One electron on the bare nuclei of C₃H₇N (SMILES NC1CC1)

The 11 nuclei of C₃H₇N are fixed by this idealized Z-matrix, in bohr and degrees:
N1
C2 N1 2.75
C3 C2 2.85 N1 119
C4 C3 2.85 C2 60 N1 −109
H5 N1 1.95 C2 111 C3 −86
H6 N1 1.95 C2 111 C3 156
H7 C2 2.05 N1 115 H5 59
H8 C3 2.05 C2 118 C4 −108
H9 C3 2.05 C2 118.5 C4 107
H10 C4 2.05 C2 118.5 C3 −107
H11 C4 2.05 C2 118 C3 108
One nonrelativistic electron in ℝ³ has H = −½Δ − Σ Zᵢ/rᵢ in atomic units. We enclose the deepest levels of this ion, C₃H₇N³¹⁺.

Bounds are rounded outwards (lower ones down, upper ones up). Percentages come from the printed numbers.

Near a nucleus Z, the other 10 attract by Φ + U₁ + U₂ + …, where the multipole Uₗ has the angular mean square (Mₗrˡ)²/(2l+1), so M₁ is the field. Its 1s level should be near e = −Z²/2 − Φ. Distances are shown rounded, but all sums use them unrounded.
N1: Φ = 6/2.75 + 2×6/4.83 + 2×1/1.95 + 1/4.07 + 1/6.52 + 1/5.20 + 1/5.21 + 1/6.53 ≈ 6.630, so e ≈ −31.130. The fields, 0.79 from C2, 0.26 from H5, 0.26 from H6, 0.26 from C3 and 6 more, combine to M₁ = 1.19; M₂ = 0.332 and M₃ = 0.199.
C2: Φ = 7/2.75 + 2×6/2.85 + 2×1/3.90 + 1/2.05 + 2×1/4.22 + 2×1/4.23 ≈ 8.703, so e ≈ −26.703. The fields, 0.93 from N1, 0.74 from C3, 0.74 from C4, 0.24 from H7 and 6 more, combine to M₁ = 0.953; M₂ = 0.417 and M₃ = 0.255.
C3: Φ = 7/4.83 + 2×6/2.85 + 1/5.68 + 1/6.42 + 1/4.19 + 2×1/2.05 + 1/4.21 + 1/4.22 ≈ 7.682, so e ≈ −25.682. The fields, 0.74 from C2, 0.74 from C4, 0.30 from N1, 0.24 from H8 and 6 more, combine to M₁ = 1.39; M₂ = 0.337 and M₃ = 0.193.
C4: Φ = 7/4.83 + 2×6/2.85 + 1/6.42 + 1/5.69 + 1/4.18 + 1/4.22 + 1/4.21 + 2×1/2.05 ≈ 7.680, so e ≈ −25.680. The fields, 0.74 from C2, 0.74 from C3, 0.30 from N1, 0.24 from H10 and 6 more, combine to M₁ = 1.40; M₂ = 0.338 and M₃ = 0.193.

Cutting space into disjoint balls and their exterior, with Neumann conditions, lowers every level. For a nucleus alone in a ball of radius d, the slopes of hydrogen's regular s and p solutions at Zd give floors, in units of Z²: N (d = 0.8) has its first two levels above −0.503×49 and −0.181×49; C (d = 0.9) has its first two levels above −0.504×36 and −0.183×36; H (d = 0.6) has no level under −2.557. In C2's ball the others attract by at most Σ Z/(distance − 0.9) ≈ 7/1.85 + 2×6/1.95 + 2×1/3.000 + 1/1.15 + 2×1/3.32 + 2×1/3.33, which rounds up to 12.7. The exterior's potential is harmonic, so it is lowest on some ball's surface. For each ball, here are that attraction, the floors under its first two levels, and the floor under the potential on its surface.
ball | others | first | second | surface
N1 | 9.0 | −33.7 | −17.9 | −17.8
C2 | 12.7 | −30.9 | −19.3 | −19.4
C3, C4 | 11.0 | −29.2 | −17.6 | −17.7
H7 (the worst H) | 10.9 | −13.5 | – | −12.6
So at most 4 levels lie under ρ = −19.4, set by C2's surface, and the ground energy is at least −33.7, against −512 for the united atom.

With that count, Temple's lower bound lies about σ²/(−19.4 − e) under the energy of a trial function with variance σ². A plain 1s has σ² ≈ M₁²/Z² + 9M₂²/2Z⁴ + 45M₃²/Z⁶. The factor 1 + Σ Uₗ(1/(lZ²) + r/((l+1)Z)), over l ≤ L, cancels those multipoles and gains about 9M₁²/4Z⁴ + 15M₂²/2Z⁶ + 525M₃²/8Z⁸.
N1: σ² ≈ 1.19²/49 + 0.332²/534 + 0.199²/2614 ≈ 0.029, and with every remainder bounded it is at most 0.029, costing 0.029/11.7 = 0.0025. Polarizing gains 0.0013 + 7.0×10⁻⁶ + 4.5×10⁻⁷, and leaves σ² ≤ 0.00031, 3.7×10⁻⁵, 1.8×10⁻⁵ for L = 1, 2, 3.
C2: σ² ≈ 0.953²/36 + 0.417²/288 + 0.255²/1037 ≈ 0.026, and with every remainder bounded it is at most 0.027, costing 0.027/7.30 = 0.0037. Polarizing gains 0.0016 + 2.8×10⁻⁵ + 2.5×10⁻⁶, and leaves σ² ≤ 0.00074, 0.00011, 2.9×10⁻⁵ for L = 1, 2, 3.
C3: σ² ≈ 1.39²/36 + 0.337²/288 + 0.193²/1037 ≈ 0.054, and with every remainder bounded it is at most 0.055, costing 0.055/6.28 = 0.0088. Polarizing gains 0.0034 + 1.8×10⁻⁵ + 1.5×10⁻⁶, and leaves σ² ≤ 0.00082, 0.00016, 0.00012 for L = 1, 2, 3.
C4: σ² ≈ 1.40²/36 + 0.338²/288 + 0.193²/1037 ≈ 0.055, and with every remainder bounded it is at most 0.055, costing 0.055/6.28 = 0.0088. Polarizing gains 0.0034 + 1.8×10⁻⁵ + 1.5×10⁻⁶, and leaves σ² ≤ 0.00082, 0.00016, 0.00012 for L = 1, 2, 3.

Lehmann's method treats the 4 functions together: if (H−λ)(H−ρ) is negative on the span of m of them, m levels lie between λ and ρ. Terms between sites are bounded by Cauchy–Schwarz. This and Ritz's upper bounds take 0.5 s of interval arithmetic. The table has each level's enclosure without polarization, its widths before rounding as L grows, and the best enclosure.
level | near | L=0 | widths at L=1, 2, 3 | best | width/Φ
1 | N1 | [−31.1321, −31.1295] | 3×10⁻⁵, 3×10⁻⁶, 1×10⁻⁶ | [−31.130898, −31.130896] | 3×10⁻⁵%
2 | C2 | [−26.7069, −26.7032] | 0.0001, 1×10⁻⁵, 4×10⁻⁶ | [−26.704857, −26.704852] | 6×10⁻⁵%
3 | C3 | [−25.6911, −25.6821] | 0.0002, 0.0001, 0.0001 | [−25.6858, −25.6856] | 0.003%
4 | C4 | [−25.6887, −25.6798] | 0.0002, 0.0001, 0.0001 | [−25.6834, −25.6832] | 0.003%

Only the rounding of the Z-matrix makes Φ differ within {C3, C4}, which symmetry would make equivalent. The C levels spread over at least 1.02, from C2 up to C4. To more digits C3's e is in [−25.6821856, −25.6821855], so level 3 lies between 0.00341 and 0.00362 below it. The balls' −33.7 was 8.3% too low.